Four spin-½ electrons on Haldane's sphere at 2l = 9 with Coulomb repulsion in graphene's n = 1 level, total spin 0

N = 4 spin-½ electrons share the 10 orbitals of one Landau level on a sphere, a finite shell with l = 9/2. That is the value 2l = 3 N − 3 of Laughlin's ν = 1/3 state. With n_m the number of pairs of angular momentum 2l − m (spin triplets for odd m, singlets otherwise), and Haldane's pseudopotentials V_m as coefficients,
H = 0.836 n₀ + 0.6134 n₁ + 0.4868 n₂ + 0.3892 n₃ + 0.3446 n₄ + 0.3178 n₅ + 0.3004 n₆ + 0.2892 n₇ + 0.2824 n₈ + 0.2792 n₉.
These are the rounded values for 1/r (in units of e²/εℓ) in graphene's n = 1 level (equal parts of n = 0 and n = 1), with r the chord in magnetic lengths ℓ and radius √4. There is no neutralizing background. Bound the lowest energy E with total spin S = 0.

Bounds are rounded outwards (lower ones down, upper ones up), and the certificate's constant down. Gaps come from the printed numbers.

The 10 numbers n_m ≥ 0 sum to 6, of which S(S + 1)/2 + 3N(N − 2)/8 = 3 are triplets. Spread evenly over the pair states they give 2.971, the mean energy of all 825 states with S = S_z = 0. The best S = 0 vector in 145 occupation states (60 ms) gives E ≤ 2.235. Gaps to the upper bound are given as shares of the 0.736 gained below that mean.

Minimizing ⟨H⟩ over mean n_m, under conditions that every state obeys, bounds E from below. The rank-k density multipole has the square G_k = 4 + 2 Σ R_k(m) n_m ≥ 0, where the 6j symbol in R_k(m) = 10(−1)^m{9/2 9/2 9−m; 9/2 9/2 k} makes it a polynomial in x = (9 − m)(10 − m)/49.5 − 1: R₁ = x, R₂ = (99 x² + 2 x − 33)/64. The spin density gives G′_k = 12 + 2 (Σ_triplet − 3 Σ_singlet) R_k n_m ≥ 0.
With G₁ alone, the minimum 2.142 has n₃ = 24/11, n₄ = 3 and n₅ = 9/11, where R₁ ≈ −0.152, −0.394, −0.596 and G₁ = 0.
Each row gives the bound, and the multipole that its minimum violates most (relative to its constant term), both from unrounded n_m.
conditions | E ≥ | gap | worst multipole | time
G_k, k ≤ 1 | 2.142 | 13% | all ≥ 0 | <1 ms
all G_k, G′_k | 2.142 | 13% | all ≥ 0 | 3 ms
Onsager's choice, subtracting the potential's own multipole expansion, gives 2.029 (gap 28%).

A rounded certificate for the full linear program subtracts
0.08 G₁ + 0.006 (triplets − 3)
from H, leaving the constant −0.3020 and pair energies ≥ 0.4071. So E ≥ 6·0.4071 − 0.3020 ≥ 2.140. The best trial state's excess of 0.095 over that sits, by unrounded values, in n₂ (56%), G₁ (21%), n₆ (9%) and n₈ (7%), with the other 7% in smaller terms. The unrounded certificate, which isn't printed, proves the stronger 2.142.

For cubic O, O†O + OO† has no three-body part, so it constrains the n_m too. Its positivity for O = a†a†a† (T1: 22 blocks up to 3×3, 40 ms) leaves the bound as it is. Adding O = a†a†a (T2: 27 blocks up to 10×10, 80 ms) gives 2.164 (gap 9.6%). In all, 2.164 ≤ E ≤ 2.235, with the lower bound from the run with T2, whose own certificate isn't printed.

The mean n_m at each optimum, and the structure factor from all the unrounded n_m (uncertified):
m | x | spread evenly | linear program | + T1, T2 | best trial
0 | 0.82 | 1.04 | 0 | 0.00 | 0.001
1 | 0.45 | 1.13 | 0 | 0.00 | 0.02
2 | 0.13 | 0.82 | 0 | 0.11 | 0.89
3 | −0.15 | 0.87 | 2.18 | 2.85 | 2.23
4 | −0.39 | 0.60 | 3.00 | 2.01 | 1.28
5 | −0.60 | 0.60 | 0.82 | 0.15 | 0.61
6 | −0.76 | 0.38 | 0 | 0.69 | 0.59
7 | −0.88 | 0.33 | 0 | 0.00 | 0.14
8 | −0.96 | 0.16 | 0 | 0.18 | 0.24
9 | −1.00 | 0.07 | 0 | 0.00 | 0.004
G_k/4 for k = 1, …, 9, linear program: 0, 0.05, 2.05, 1.22, 0.28, 0.87, 1.24, 1.08, 1.00.
+ T1, T2: 0.00, 0.19, 1.70, 1.42, 0.58, 0.51, 0.94, 1.21, 1.19.
Best trial: 0.06, 0.32, 1.41, 1.36, 0.91, 0.78, 0.90, 1.01, 1.12.

The same conditions, spin by spin:
S | E ≥ | E ≤
0 | 2.164 | 2.235
1 | 2.159 | 2.204
2 | 2.163 | 2.174
No spin is excluded for the ground state. A Zeeman term −B S_z forces S = 2 when B > 0.015.